One electron on the bare nuclei of C₄H₉P (SMILES PC1CCC1)

The 14 nuclei of C₄H₉P are fixed by this idealized Z-matrix, in bohr and degrees:
P1
C2 P1 3.5
C3 C2 2.95 P1 119
C4 C3 2.9 C2 87 P1 145
C5 C4 2.9 C3 87 C2 −25
H6 P1 2.65 C2 98 C3 −160
H7 P1 2.65 C2 98 C3 −65
H8 C2 2.05 P1 107 H6 75
H9 C3 2.05 C2 115 P1 30
H10 C3 2.05 C2 116 P1 −95
H11 C4 2.05 C3 114 C2 90
H12 C4 2.05 C3 116 C2 −145
H13 C5 2.05 C2 116 P1 95
H14 C5 2.05 C2 115 P1 −30
One nonrelativistic electron in ℝ³ has H = −½Δ − Σ Zᵢ/rᵢ in atomic units. We enclose the deepest levels of this ion, C₄H₉P⁴⁷⁺.

Bounds are rounded outwards (lower ones down, upper ones up). Percentages come from the printed numbers.

Near a nucleus Z, the other 13 attract by Φ + U₁ + U₂ + …, where the multipole Uₗ has the angular mean square (Mₗrˡ)²/(2l+1), so M₁ is the field. Its 1s level should be near e = −Z²/2 − Φ. Distances are shown rounded, but all sums use them unrounded.
P1: Φ = 6/3.5 + 6/5.56 + 6/7.24 + 6/5.48 + 2×1/2.65 + 1/4.54 + 1/5.78 + 1/6.67 + 1/8.48 + 1/8.76 + 1/6.58 + 1/5.66 ≈ 6.575, so e ≈ −119.075. The fields, 0.49 from C2, 0.20 from C5, 0.19 from C3, 0.14 from H6 and 9 more, combine to M₁ = 1.10; M₂ = 0.171 and M₃ = 0.062.

Cutting space into disjoint balls and their exterior, with Neumann conditions, lowers every level. For a nucleus alone in a ball of radius d, the slopes of hydrogen's regular s and p solutions at Zd give floors, in units of Z²: P (d = 1) has its first two levels above −0.501×225 and −0.126×225; C (d = 0.7) has no level under −0.522×36; H (d = 0.6) has no level under −2.557. In P1's ball the others attract by at most Σ Z/(distance − 1) ≈ 6/2.5 + 6/4.56 + 6/6.24 + 6/4.48 + 2×1/1.65 + 1/3.54 + 1/4.78 + 1/5.67 + 1/7.48 + 1/7.76 + 1/5.58 + 1/4.66, which rounds up to 8.6. The exterior's potential is harmonic, so it is lowest on some ball's surface. For each ball, here are that attraction, the floors under its first two levels, and the floor under the potential on its surface.
ball | others | first | second | surface
P1 | 8.6 | −121.4 | −37.0 | −23.6
C2 | 15.4 | −34.2 | – | −24.0
C3 | 13.5 | −32.3 | – | −22.1
C4 | 12.7 | −31.5 | – | −21.3
C5 | 13.7 | −32.5 | – | −22.3
H8 (the worst H) | 14.4 | −17.0 | – | −16.1
So at most one level lies under ρ = −37, set by P1's second level, and the ground energy is at least −121.4, against −1152 for the united atom. The balls tried give no ρ a full hartree above the 1s levels of C, so those aren't enclosed.

With that count, Temple's lower bound lies about σ²/(−37 − e) under the energy of a trial function with variance σ². A plain 1s has σ² ≈ M₁²/Z² + 9M₂²/2Z⁴ + 45M₃²/Z⁶. The factor 1 + Σ Uₗ(1/(lZ²) + r/((l+1)Z)), over l ≤ L, cancels those multipoles and gains about 9M₁²/4Z⁴ + 15M₂²/2Z⁶ + 525M₃²/8Z⁸.
P1: σ² ≈ 1.10²/225 + 0.171²/11250 + 0.062²/253125 ≈ 0.0054, and with every remainder bounded it is at most 0.0055, costing 0.0055/82.1 = 6.7×10⁻⁵. Polarizing gains 5.4×10⁻⁵ + 1.9×10⁻⁸ + 9.8×10⁻¹¹, and leaves σ² ≤ 3.0×10⁻⁶, 3.8×10⁻⁸, 2.2×10⁻⁸ for L = 1, 2, 3.

Temple's and Ritz's bounds take 0.1 s of interval arithmetic. The table has the level's enclosure without polarization, its widths before rounding as L grows, and the best enclosure.
level | near | L=0 | widths at L=1, 2, 3 | best | width/Φ
1 | P1 | [−119.075138, −119.075071] | 4×10⁻⁸, 4×10⁻¹⁰, 2×10⁻¹⁰ | [−119.075125273, −119.075125271] | 3×10⁻⁸%

To more digits P1's e is in [−119.0750713, −119.0750712], so level 1 lies between 5.39×10⁻⁵ and 5.41×10⁻⁵ below it. The balls' −121.4 was 2.0% too low.